Torsional levels of 4-fluorobenzaldehyde

Let φ be the C–C–C–O dihedral angle of 4-fluorobenzaldehyde (SMILES O=Cc1ccc(F)cc1). In cm⁻¹, on 2π-periodic functions,

H = −F d²/dφ² + V, F = 1.72, V = 1425 − 1473 cos 2φ + 48 cos 4φ.

V was fitted to MP2/def2-TZVP energies along a relaxed scan (rms error 4 cm⁻¹), and F to the inverse reduced moment of inertia; the rounded numbers define H. Let E₀ < E₁ < … be the levels whose states are even in φ and have period π. Bound the ground level E₀ and the spacings above it, and find what they prove about the shape of 4-fluorobenzaldehyde. All claims are about this model, not about experiment.

Bounds, including derived ones, the tabulated min U and any figure marked "at least" or "at most", are rounded outwards (lower ones down, upper ones up). Percentages come from the printed numbers.

Between 0° and 90°, V peaks at 90° (2946.0). The well at 0° has V = 0.000 and V″ = 5124.00, so its harmonic quantum is √(2·1.72·5124.00) = 132.765 and its harmonic ground level 66.383.

For any S(φ), Barta's inequality with exp S gives E₀ ≥ min U, where U = V − 1.72(S″ + S′²). A cosine series S makes U a polynomial in cos 2φ, whose minimum is checked by Sturm's theorem.

S = 9.54 cos 2φ gives U ≈ 1111.920 − 1407.365 cos 2φ + 361.080 cos 4φ, with the minimum 65.162 at 6°.

S = 12.38216 cos 2φ − 0.6932 cos 4φ gives a U with the minima 66.1124 at 0° and 66.1126 at 11°.

S = 13.647356 cos 2φ − 1.201801 cos 4φ + 0.08589 cos 6φ gives a U with the minima 66.13814 at 5° and 66.13821 at 15°.

cosines in S | best min U found | distance to the upper bound 66.139302, relative to the zero-point energy 66.1 | time
1 | 65.16 | 1.5% | 80 ms
2 | 66.112 | 0.041% | 100 ms
3 | 66.1381 | 0.0018% | 200 ms
4 | 66.139236 | 0.00010% | 300 ms

Excited levels need another argument. Keep cos mφ for even m ≤ M. Within the omitted waves H ≥ 1.72m², and only the first 2 of them couple back, so a finite matrix bounds every level from below. That floor passes E₁ only from m ≈ √(328.7/1.72) = 13.8. The upper ends are Ritz values, and the results after this table use M = 42. Rows that would repeat the one above are left out.

M | E₀ | E₁ | time
6 | [−278, 114] | [170, 872] | 4 ms
12 | [−66, 69] | [77, 390] | 6 ms
18 | [66.067, 66.157] | [258, 331] | 7 ms
24 | [66.139269, 66.139324] | [328.641, 328.671] | 10 ms
30 | [66.139301, 66.139302] | [328.661492, 328.661502] | 10 ms
36 | [66.139301, 66.139302] | [328.661497, 328.661498] | 10 ms

In this table Barta's bound with 4 cosines is passed at M = 24. The lowest harmonic level, 66.383, is too high by at least 0.24.

With E₁ in [328.661497, 328.661498], the spacing E₁ − E₀ is 262.52 to 262.53. The same truncation works in the other sectors, where the bounds are subtracted before rounding. Among sin mφ with even m, the lowest level is 131.77 to 131.78 above E₀. Among cos mφ with odd m, the lowest level is at most 2×10⁻⁹ above E₀. Among sin mφ with odd m, the lowest level is 131.77 to 131.78 above E₀. E₀ is about 2879.9 below the lowest peak, at 90°.

Gaps and ratios use the printed bounds unless stated. Intermediate decimals and uncertified values are each rounded from full precision.